The spin population of C1 in the pentadienyl radical from energy bounds alone

The pentadienyl radical, C₅H₇, is the planar all-trans zigzag CH₂–CH–CH–CH–CH₂, numbered 1 to 5 in that order. Its chain bonds lie in the yz plane at ±30° to +y, with the even atoms towards +z, and all its angles are 120°. Its bonds, and their symmetric copies, are C1–C2 = 1.37, C2–C3 = 1.42 and C–H = 1.09 Å. Ĥ is the Coulomb Hamiltonian of 5 π electrons (32 more are frozen) in 5 orbitals: π₁² π₂² π₃¹ of Hartree–Fock (ROHF) in cc-pVDZ, and the 2 virtual π combinations closest to the STO-3G space. Its rounded integrals define a finite-basis problem, not the continuum one. Energies are in mEh, with totals counted from E(ROHF) = −193.351 Eh. The spin-averaged Fock levels are π₁ −445 (25% each on C2 and C4), π₂ −360 (26% each on C1 and C5), π₃ −97 (57% on C3), π₄ 272 (26% each on C2 and C4) and π₅ 390 (25% each on C2 and C4). Percentages are uncertified weights of orbitals on atoms and, below, of vectors in excitations i → a of the ROHF determinant (only the largest are listed).

ψ is the lowest of 39 ²B₁ states (in C₂v), and A is the spin population of C1, n↑ − n↓ on that atom for the largest S_z, averaged over its C₂v images. Operators are projected on these states. Atomic orbitals are the valence STO-3G functions, projected on the active orbitals and Löwdin-orthogonalized. Enclose ⟨A⟩ in ψ from the concavity of the lowest energy of Ĥ + λA, using a sharp floor under the second level and these trial states, found anew at each λ in fixed orbitals: Ritz vectors in the Hartree–Fock determinant's Krylov spaces. Bounds are rounded outwards. Widths are taken from the printed bounds; other table entries, intermediate steps and diagnostics use unrounded values.

As exceptions, the worked example's bounds on ⟨A⟩, its δ, each λ* and ratios quoted in the text come from the printed numbers. The Ritz bound U is rounded up, and Temple's L down.

The ROHF value is 0.218. A's spectrum lies between A₋ = −1 and A₊ = 1. With ψ as a trial state, the lowest ²B₁ level of Ĥ + λ(A − 0.22) obeys E₀(λ) ≤ E₀(0) + λ(⟨A⟩ − 0.22). So ⟨A⟩ is enclosed by a Ritz bound U ≥ E₀(0) and Temple's L = E − σ²/(β − E) ≤ E₀(±λ), where E and σ are a trial state's mean energy and spread. β is the second level (at λ = 0, 53% π₁ → π₃) rounded down, and is proved by an untimed Cholesky factorization after lifting the lowest state. λ is in mEh.

Krylov 4 (4 functions) has U = −61.11. At λ = 50, L = −56.121 − 12.479²/(113 + 56.121) ≈ −57.05, so ⟨A⟩ ≥ 0.22 + (−57.05 + 61.11)/50 ≈ 0.30. At λ = −100, L = −79.871 − 34.875²/(142 + 79.871) ≈ −85.36, so ⟨A⟩ ≤ 0.22 + (−61.11 + 85.36)/100 ≈ 0.47.
λ | E | σ | β | L | ⟨A⟩
−500 | −209.22 | 25.1 | 224 | −210.68 | ≤ 0.52
−200 | −107.25 | 37.3 | 168 | −112.32 | ≤ 0.48
−100 | −79.87 | 34.9 | 142 | −85.36 | ≤ 0.47
−50 | −69.12 | 28.7 | 131 | −73.25 | ≤ 0.47
−20 | −63.96 | 23.6 | 125 | −66.91 | ≤ 0.51
0 | −61.11 | 19.9 | 121 | −63.29 | –
10 | −59.88 | 18.1 | 119 | −61.71 | ≥ 0.16
20 | −58.76 | 16.4 | 118 | −60.28 | ≥ 0.26
50 | −56.12 | 12.5 | 113 | −57.05 | ≥ 0.30
100 | −54.08 | 13.5 | 109 | −55.19 | ≥ 0.27
200 | −59.95 | 36.6 | 108 | −67.93 | ≥ 0.18

Summed over excited states, the uncertified curvature −E₀″(0) is χ = 2×0.328²/184 (53% π₁ → π₃) + 2×0.0887²/400 (39% π₁ → π₃) + … ≈ 0.00123. If the uncertainty δ = U − L(0) = 2.18 and χ stayed constant, ±λ would give a width of 2δ/λ + χλ, which is least, 0.15, at λ* = √(4.36/0.00123) ≈ 60. Of the actual 0.17, rounding aside, about 53% comes from curvature, 30% from the errors of L and the rest from the error of U. Upper bounds E cannot replace L: doing so at λ = ±10 would claim [0.344, 0.356], and miss the true 0.367.

For each trial space, trying round λ in a range set by λ*, the excitation gap and A's spread, and with the width in units of 0.149, the distance from ROHF's 0.218 to the uncertified true 0.367:
trial | dimension | ms each | δ | λ* | best λ tried | lower | upper | width
ROHF | 1 | <0.1 | 320 | 720 | ±500 | −0.6 | A₊ | 11
Krylov 2 | 2 | <0.1 | 34 | 240 | 200, −500 | 0.04 | 0.63 | 4.0
Krylov 4 | 4 | 0.1 | 2.2 | 60 | 50, −100 | 0.30 | 0.47 | 1.1
Krylov 6 | 6 | 0.2 | 0.32 | 23 | ±20 | 0.341 | 0.397 | 0.38
Krylov 8 | 8 | 0.2 | 0.0078 | 3.6 | ±5 | 0.3621 | 0.3715 | 0.063

From Krylov 4 to Krylov 8, δ shrinks 280-fold and the width 18-fold. The ROHF value, 0.21753, is first excluded by Krylov 4, and Krylov 8 proves that correlation in this space raises ⟨A⟩ by 0.1445 to 0.1540. ⟨A⟩ is positive, as Krylov 2 is the first to prove. Of the uncertified shift, 0.149, changes of spin occupation (chiefly π₁ +0.021, π₂ +0.025, π₃ −0.090, π₄ +0.027 and π₅ +0.018) supply −0.001. The other 0.150 is off-diagonal, A_pq times the spin density matrix, with its largest terms from π₂–π₄ (2×0.250×0.176 ≈ 0.088), π₁–π₅ (2×0.141×0.136 ≈ 0.038) and π₁–π₃ (2×0.181×0.0438 ≈ 0.016).

Varying C1–C2, with new orbitals but λ kept near its best value above, Krylov 8 gives:
C1–C2 | ROHF value | β − U | δ | λ | lower | upper
1.20 Å | 0.14 | 228 | 0.0055 | ±2 | 0.2412 | 0.2490
1.37 Å | 0.22 | 183 | 0.0078 | ±5 | 0.3621 | 0.3715
1.50 Å | 0.31 | 169 | 0.0071 | ±5 | 0.4569 | 0.4648
1.60 Å | 0.37 | 166 | 0.0074 | ±5 | 0.5140 | 0.5207

So ⟨A⟩ rises at each step from 1.20 Å to 1.60 Å.